Spin-3/2 Ising model on the square-octagon lattice, with J₁, J₂, J₃, h and D

The infinite square-octagon lattice consists of the integer points (x, y) with exactly one coordinate divisible by 3, with metric R² = x² + y². Each site has a doubled spin S = ±1 or ±3, and H = Σ J SᵢSⱼ + Σ D Sᵢ² − Σ h Sᵢ, counting each pair once, with couplings labelled by symmetry class.

class | R² | example | pairs per site
1 | 1 | (1,0) to (2,0) | 1/2
2 | 2 | (1,0) to (0,1) | 1
3 | 4 | (−1,0) to (1,0) | 1/2

Bound the ground-state energy per site, E₀, for (J₁, J₂, J₃, h, D) = (6, −1, 1, 16, 2), (8, 4, 2, 52, 1), (12, −7, 7, 42, 7) and (3, −2, 1, 2, 1).

With spatial averages M = ⟨S⟩, Q = ⟨S²⟩ and C = ⟨SᵢSⱼ⟩, the energy per site is E = (1/2)J₁C₁ + J₂C₂ + (1/2)J₃C₃ − hM + DQ. An inequality that holds in every state of a small cluster can be averaged over all the cluster's symmetry images. That makes it a linear constraint on these moments in any configuration, periodic or not. Below, a, b, c, … are the values on a cluster's sites, in order, and brackets give the classes of their pairs. Each step adds a constraint that the last optimum violates, and minimizes E again. The steps were picked from a wider search, with the final certificate known.

For (6, −1, 1, 16, 2), E = −16M + 2Q + 3C₁ − C₂ + (1/2)C₃. Term by term, E ≥ −173/2 at the moments (M, Q, C₁, C₂, C₃) = (3, 1, −9, 9, −9).
On the site a (1,0), ⟨(a−2)²⟩ = 4 − 4M + Q ≥ 1, as the sum is odd, so L₁ = 3 − 4M + Q ≥ 0. It was −8 at the last optimum; now linear programming gives E ≥ −141/2 at (3, 9, −9, 9, −9).
On (1,0), (2,0) [in class 1], (a+b−3)² ≥ 1 gives L₂ = 4 − 6M + Q + C₁ ≥ 0. It was −14; now E ≥ −199/6 at (2/3, 9, −9, 9, −9).
On the sites of L₂, (a+b−1)² ≥ 1 gives L₃ = −2M + Q + C₁ ≥ 0. It was −4/3; now E ≥ −65/2 at (1, 9, −7, 9, −9).
On (−1,0), (1,0) [in class 3], (a+b−1)² ≥ 1 gives L₄ = −2M + Q + C₃ ≥ 0. It was −2; now E ≥ −63/2 at (1, 9, −7, 9, −7).
On the sites of L₂, −3a − 3b + ab ≥ −9 in all 4² states, so L₅ = 9 − 6M + C₁ ≥ 0. It was −4; now E ≥ −51/2 at (1, 5, −3, 9, −3).
On (1,0), (0,1) [in class 2], (a−b+1)² ≥ 1 gives L₆ = Q − C₂ ≥ 0. It was −4; now E ≥ −45/2 at (0, 9, −9, 9, −9).
On the right triangle a (−1,0), b (1,0), c (0,1) [ac, bc in class 2; ab in 3], (a+b−c)² ≥ 1 gives L₇ = −1 + 3Q − 4C₂ + 2C₃ ≥ 0. It was −28; now E ≥ −37/2 at (1, 5, −3, 5, 3).
On the square a (0,−1), b (−1,0), c (1,0), d (0,1) [ab, ac, bd, cd in 2; ad, bc in 3], ⟨(b+c−a−d+1)²⟩ = 1 + 4Q − 8C₂ + 4C₃ ≥ 1, so L₈ = Q − 2C₂ + C₃ ≥ 0. It was −2; now E ≥ −35/2 at (1, 5, −3, 5, 5).
The certificate is E + 35/2 = L₂ + (1/2)L₃ + (3/2)L₅ + (1/2)L₈, in which no term is negative. From above, a search of periodic cells suggests S = +3 where x + y ≡ 2 mod 3; otherwise S = −1 (4-site cell). Per cell SᵢSⱼ sums to −6 over 2, 4 over 4 and −6 over 2 pairs, and the moments are (1, 5, −3, 1, −3), so E₀ = −35/2.
Relative to the ordering energy (a uniformly random configuration’s energy minus this one’s), 10 + 35/2 = 55/2, the gap went 251%, 193%, 57%, 55%, 51%, 29%, 18%, 3.6%, 0, and dropping one constraint reopens it to 7.3% (L₂), 7.3% (L₃), 22% (L₅) or 3.6% (L₈).

For (8, 4, 2, 52, 1), E = −52M + Q + 4C₁ + 4C₂ + C₃. With L₁ to L₈, E ≥ −150 at (3, 9, 9, −9, −3).
On the sites of L₆, −3a − 3b + ab ≥ −9 in all 4² states, so L₉ = 9 − 6M + C₂ ≥ 0. It was −18; now E ≥ −378/5 at (9/5, 5, 9/5, 9/5, −7/5).
On the sites of L₈, ⟨(a+b+c+d−7)²⟩ = 49 − 56M + 4Q + 8C₂ + 4C₃ ≥ 1, so L₁₀ = 12 − 14M + Q + 2C₂ + C₃ ≥ 0. It was −6; now E ≥ −354/5 at (12/5, 33/5, 27/5, 27/5, 21/5).
On the sites of L₈, ⟨(a+b+c+d−9)²⟩ = 81 − 72M + 4Q + 8C₂ + 4C₃ ≥ 1, so L₁₁ = 20 − 18M + Q + 2C₂ + C₃ ≥ 0. It was −8/5; now E ≥ −70 at (2, 5, 3, 3, 5).
The certificate is E + 70 = 4L₅ + 2L₉ + (1/2)L₁₀ + (1/2)L₁₁. Take S = −1 where x ≡ 1 mod 3; otherwise S = +3 (4-site cell). Per cell SᵢSⱼ sums to 6 over 2, 12 over 4 and 6 over 2 pairs, and the moments are (2, 7, 3, 3, 3), so E₀ = −70.
Relative to the ordering energy, 5 + 70 = 75, the gap went 107%, 7.5%, 1.1%, 0, and dropping one constraint reopens it to 21% (L₅), 11% (L₉), 4.0% (L₁₀) or 1.1% (L₁₁).

For (12, −7, 7, 42, 7), E = −42M + 7Q + 6C₁ − 7C₂ + (7/2)C₃. With L₁ to L₁₁, E ≥ −97/2 at (2, 5, 3, 5, 5).
The certificate is E + 97/2 = (3/2)L₁ + 2L₂ + 4L₅ + (7/2)L₈. Take S = +3 where x − y ≡ 2 mod 3; otherwise S = +1 (4-site cell). Per cell SᵢSⱼ sums to 6 over 2, 16 over 4 and 6 over 2 pairs, and the moments are (2, 5, 3, 4, 3), so E₀ = −97/2.
Relative to the ordering energy, 35 + 97/2 = 167/2, dropping one constraint reopens the gap to 1.6% (L₁), 4.8% (L₂), 19% (L₅) or 8.4% (L₈).

For (3, −2, 1, 2, 1), E = −2M + Q + (3/2)C₁ − 2C₂ + (1/2)C₃. With L₁ to L₁₁, E ≥ −18 at (0, 9, −9, 9, 9).
The certificate is E + 18 = L₃ + L₈ + (9 − Q) + (1/2)(9 + C₁) + (1/2)(9 − C₃). Take S = −3 where x + y ≡ 0 mod 2; otherwise S = +3 (8-site cell). Per cell SᵢSⱼ sums to −36 over 4, 72 over 8 and 36 over 4 pairs, which matches the optimum, so E₀ = −18.
Relative to the ordering energy, 5 + 18 = 23, dropping one constraint reopens the gap to 8.7% (L₈). Dropping just L₃ costs nothing. For general couplings the multipliers are h/2 on L₃, −J₂/2 on L₈, (h − J₂ − 2D)/2 on (9 − Q), (J₁ − h)/2 on (9 + C₁) and (−J₂ − J₃)/2 on (9 − C₃). Varying h alone, the proof holds for 0 ≤ h ≤ 3.

The searches whose results were kept took 0.1 s.